A sum of squares for spinless fermions on an infinite comb

The c are fermion operators, and n = c†c. The number of particles is free. H is the sum of h over all shifts of the site numbers by multiples of 2. Enclose the ground-state energy per cell, e₀, for
  (a) h = −n₁ − n₂ + 2n₁n₂ + 2n₁n₃ − (2c†₁c₂ + c†₁c₃ + h.c.)
  (b) h = −n₁ − n₂ + n₁n₂ + 3n₁n₃ − (c†₁c₂ + c†₁c₃ + h.c.)

Bounds are rounded outwards (lower ones down, upper ones up). Percentages come from the rounded numbers as printed.

(a) The aim is to write the energy as a constant plus squares A†A, whose means cannot be negative. H is unchanged by complex conjugation and shifts. Average the ground state over the group that these generate, and write ≃ between operators that then have equal means. Then h ≃ −n₁ − n₂ − 4c†₁c₂ − 2c†₁c₃ + 2n₁n₂ + 2n₁n₃. Take
  A₁ = 5c₁ − c₂ − 7c₃ + 6c₄ + c₅ − 5n₁c₃ − 2n₂c₁
    A₁†A₁ = 25n₁ + n₂ + 49n₃ + 36n₄ + n₅ − 16n₁n₂ + 95n₁n₃ − (5c†₁c₂ + 35c†₁c₃ − 30c†₁c₄ − 5c†₁c₅ − 7c†₂c₃ + 6c†₂c₄ + c†₂c₅ + 42c†₃c₄ + 7c†₃c₅ − 6c†₄c₅ − 5n₁c†₂c₃ + 30n₁c†₃c₄ + 5n₁c†₃c₅ − 14n₂c†₁c₃ + 12n₂c†₁c₄ + 2n₂c†₁c₅ + h.c.) ≃ 75n₁ + 37n₂ − 94c†₁c₂ − 84c†₁c₃ + 60c†₁c₄ + 10c†₁c₅ + 26c†₂c₃ − 12c†₂c₄ − 2c†₂c₅ − 16n₁n₂ + 95n₁n₃ + 10n₁c†₂c₃ − 60n₁c†₃c₄ − 10n₁c†₃c₅ + 28n₂c†₁c₃ − 24n₂c†₁c₄ − 4n₂c†₁c₅
  A₂ = 5c†₁ − c†₂ + 17c†₃ + 18c†₄ + 3c†₅ − 5n₁c†₃ − 2n₂c†₁
    A₂†A₂ = 648 − 170n₁ − 17n₂ − 289n₃ − 324n₄ − 9n₅ + 16n₁n₂ + 145n₁n₃ + (3c†₁c₂ − 60c†₁c₃ − 90c†₁c₄ − 15c†₁c₅ + 17c†₂c₃ + 18c†₂c₄ + 3c†₂c₅ − 306c†₃c₄ − 51c†₃c₅ − 54c†₄c₅ − 5n₁c†₂c₃ + 90n₁c†₃c₄ + 15n₁c†₃c₅ + 24n₂c†₁c₃ + 36n₂c†₁c₄ + 6n₂c†₁c₅ + h.c.) ≃ 648 − 468n₁ − 341n₂ − 606c†₁c₂ − 222c†₁c₃ − 180c†₁c₄ − 30c†₁c₅ − 74c†₂c₃ + 36c†₂c₄ + 6c†₂c₅ + 16n₁n₂ + 145n₁n₃ − 10n₁c†₂c₃ + 180n₁c†₃c₄ + 30n₁c†₃c₅ + 48n₂c†₁c₃ + 72n₂c†₁c₄ + 12n₂c†₁c₅
  A₃ = c†₁c₃ − 8n₁n₂
    A₃†A₃ = n₃ + 64n₁n₂ − n₁n₃ − (8n₂c†₁c₃ + h.c.) ≃ n₁ + 64n₁n₂ − n₁n₃ − 16n₂c†₁c₃
Let W = 3A₁†A₁ + A₂†A₂ + 8A₃†A₃, and compare it with the energy term by term:
operator | coefficient in W | in 240h
c†₁c₂ | 3·(−94) − 606 = −888 | −960
c†₁c₃ | 3·(−84) − 222 = −474 | −480
n₁n₂ | 3·(−16) + 16 + 8·64 = 480 | 480
n₁n₃ | 3·95 + 145 + 8·(−1) = 422 | 480
n₁ | 3·75 − 468 + 8 = −235 | −240
n₂ | 3·37 − 341 = −230 | −240
c†₁c₄ | 3·60 − 180 = 0 | 0
c†₁c₅ | 3·10 − 30 = 0 | 0
c†₂c₃ | 3·26 − 74 = 4 | 0
c†₂c₄ | 3·(−12) + 36 = 0 | 0
c†₂c₅ | 3·(−2) + 6 = 0 | 0
n₁c†₂c₃ | 3·10 − 10 = 20 | 0
n₂c†₁c₃ | 3·28 + 48 + 8·(−16) = 4 | 0
n₂c†₁c₄ | 3·(−24) + 72 = 0 | 0
n₁c†₃c₄ | 3·(−60) + 180 = 0 | 0
n₂c†₁c₅ | 3·(−4) + 12 = 0 | 0
n₁c†₃c₅ | 3·(−10) + 30 = 0 | 0
1 | 648 | 0
So 240h ≃ W − 648 − 5n₁ − 10n₂ − 72c†₁c₂ − 6c†₁c₃ − 4c†₂c₃ + 58n₁n₃ − 20n₁c†₂c₃ − 4n₂c†₁c₃. As ⟨W⟩ ≥ 0 and products of n's have means in [0, 1] and the other terms in [−½, ½], e₀ ≥ (−648 − 5 − 10 − 36 − 3 − 2 − 10 − 2)/240 = −179/60 ≥ −2.9834.

For an upper bound, take the state (unnormalized; a ket lists its sites' occupations, and its own creation operators stand in the order of those sites), repeated every four sites:
  |1100⟩ − 3|1010⟩ − 5|1001⟩ − 5|0110⟩ − 6|0101⟩ − |0011⟩ on sites 1, 2, 3 and 4, with ⟨c†₁c₂⟩ = ⟨c†₃c₄⟩ = 45/97, ⟨c†₁c₃⟩ = 10/97, ⟨n₁n₂⟩ = ⟨n₃n₄⟩ = 1/97, ⟨n₁n₃⟩ = 9/97, ⟨n₁⟩ = ⟨n₃⟩ = 35/97, ⟨n₂⟩ = ⟨n₄⟩ = 62/97
The blocks are created one after another. Between two of them, hopping has mean 0, and densities are independent. For two cells, this gives −8·(45/97) − 2·(10/97) = −380/97 from the hopping, 4·(1/97) + 2·(9/97) + 2·(35/97)·(35/97) = 4584/9409 from the interaction and −2·(35/97) − 2·(62/97) = −2 from the site terms. So per cell ⟨h⟩ ≤ −2.7151.

Hence −2.9834 ≤ e₀ ≤ −2.7151, a gap of 14% of the energy that the trial state gains by hopping (1.959 per cell). A ring of 12 sites gives −2.771 (uncertified).

(b) Average as before. Then h ≃ −n₁ − n₂ − 2c†₁c₂ − 2c†₁c₃ + n₁n₂ + 3n₁n₃. Take
  A₁ = 4c₁ − 5c₃ + 4c₄ + 8n₃c₁ − 9n₅c₃
    A₁†A₁ = 16n₁ + 25n₃ + 16n₄ + 128n₁n₃ + 171n₃n₅ − (20c†₁c₃ − 16c†₁c₄ + 20c†₃c₄ − 32n₃c†₁c₄ + 36n₅c†₁c₃ + 36n₅c†₃c₄ + h.c.) ≃ 41n₁ + 16n₂ − 40c†₁c₂ − 40c†₁c₃ + 32c†₁c₄ + 299n₁n₃ − 72n₃c†₁c₂ + 64n₃c†₁c₄ − 72n₅c†₁c₃
  A₂ = 2c†₁ + 12c†₃ + 8c†₄ + 4n₃c†₁ − 3n₄c†₃ − 6n₅c†₃
    A₂†A₂ = 212 − 4n₁ − 112n₃ − 127n₄ − 108n₅ − 32n₁n₃ + 63n₃n₄ + 108n₃n₅ + 36n₄n₅ − 36n₃n₄n₅ − (72c†₁c₃ + 16c†₁c₄ + 72c†₃c₄ + 32n₃c†₁c₄ − 18n₄c†₁c₃ − 36n₅c†₁c₃ − 48n₅c†₃c₄ + h.c.) ≃ 212 − 224n₁ − 127n₂ − 144c†₁c₂ − 144c†₁c₃ − 32c†₁c₄ + 63n₁n₂ + 76n₁n₃ + 36n₂n₃ + 96n₃c†₁c₂ − 64n₃c†₁c₄ + 36n₄c†₁c₃ + 72n₅c†₁c₃ − 36n₁n₂n₃
  A₃ = 5 − 6n₂ + 3n₃ − 4c†₁c₂ − 3c†₃c₁ (a G condition, as squares of one-body operators are called)
    A₃†A₃ = 25 + 9n₁ − 8n₂ + 39n₃ − 16n₁n₂ − 9n₁n₃ − 36n₂n₃ − (20c†₁c₂ + 24c†₁c₃ − 18n₂c†₁c₃ + 12n₃c†₁c₂ + h.c.) ≃ 25 + 48n₁ − 8n₂ − 40c†₁c₂ − 48c†₁c₃ − 16n₁n₂ − 9n₁n₃ − 36n₂n₃ + 36n₂c†₁c₃ − 24n₃c†₁c₂
  A₄ = c†₁c₃ − c†₃c₁ − 2n₁n₂ + 2n₃n₄
    A₄†A₄ = n₁ + n₃ + 4n₁n₂ − 2n₁n₃ + 4n₃n₄ − 8n₁n₂n₃n₄ − (2n₂c†₁c₃ + 2n₄c†₁c₃ + h.c.) ≃ 2n₁ + 8n₁n₂ − 2n₁n₃ − 4n₂c†₁c₃ − 4n₄c†₁c₃ − 8n₁n₂n₃n₄
Let W = A₁†A₁ + A₂†A₂ + A₃†A₃ + 9A₄†A₄:
operator | in W | in 120h
c†₁c₂ | −40 − 144 − 40 = −224 | −240
c†₁c₃ | −40 − 144 − 48 = −232 | −240
n₁n₂ | 63 − 16 + 9·8 = 119 | 120
n₁n₃ | 299 + 76 − 9 + 9·(−2) = 348 | 360
n₁ | 41 − 224 + 48 + 9·2 = −117 | −120
n₂ | 16 − 127 − 8 = −119 | −120
c†₁c₄ | 32 − 32 = 0 | 0
n₅c†₁c₃ | −72 + 72 = 0 | 0
n₃c†₁c₄ | 64 − 64 = 0 | 0
n₃c†₁c₂ | −72 + 96 − 24 = 0 | 0
n₄c†₁c₃ | 36 + 9·(−4) = 0 | 0
n₂n₃ | 36 − 36 = 0 | 0
n₁n₂n₃ | −36 | 0
n₂c†₁c₃ | 36 + 9·(−4) = 0 | 0
n₁n₂n₃n₄ | 9·(−8) = −72 | 0
1 | 212 + 25 = 237 | 0
So 120h ≃ W − 237 − 3n₁ − n₂ − 16c†₁c₂ − 8c†₁c₃ + n₁n₂ + 12n₁n₃ + 36n₁n₂n₃ + 72n₁n₂n₃n₄. Thus e₀ ≥ (−237 − 3 − 1 − 8 − 4)/120 = −253/120 ≥ −2.1084.

For an upper bound, take the state, repeated every four sites:
  |1100⟩ − |1010⟩ − 3|1001⟩ − 3|0110⟩ − 4|0101⟩ − |0011⟩ on sites 1, 2, 3 and 4, with ⟨c†₁c₂⟩ = ⟨c†₃c₄⟩ = 15/37, ⟨c†₁c₃⟩ = 6/37, ⟨n₁n₂⟩ = ⟨n₁n₃⟩ = ⟨n₃n₄⟩ = 1/37, ⟨n₁⟩ = ⟨n₃⟩ = 11/37, ⟨n₂⟩ = ⟨n₄⟩ = 26/37
For two cells, this gives −4·(15/37) − 2·(6/37) = −72/37 from the hopping, 5·(1/37) + 3·(11/37)·(11/37) = 548/1369 from the interaction and −2·(11/37) − 2·(26/37) = −2 from the site terms. So per cell ⟨h⟩ = −2427/1369 ≤ −1.7728.

Hence −2.1084 ≤ e₀ ≤ −1.7728, a gap of 34% of the energy that the trial state gains by hopping (0.973 per cell). A ring of 12 sites gives −1.879.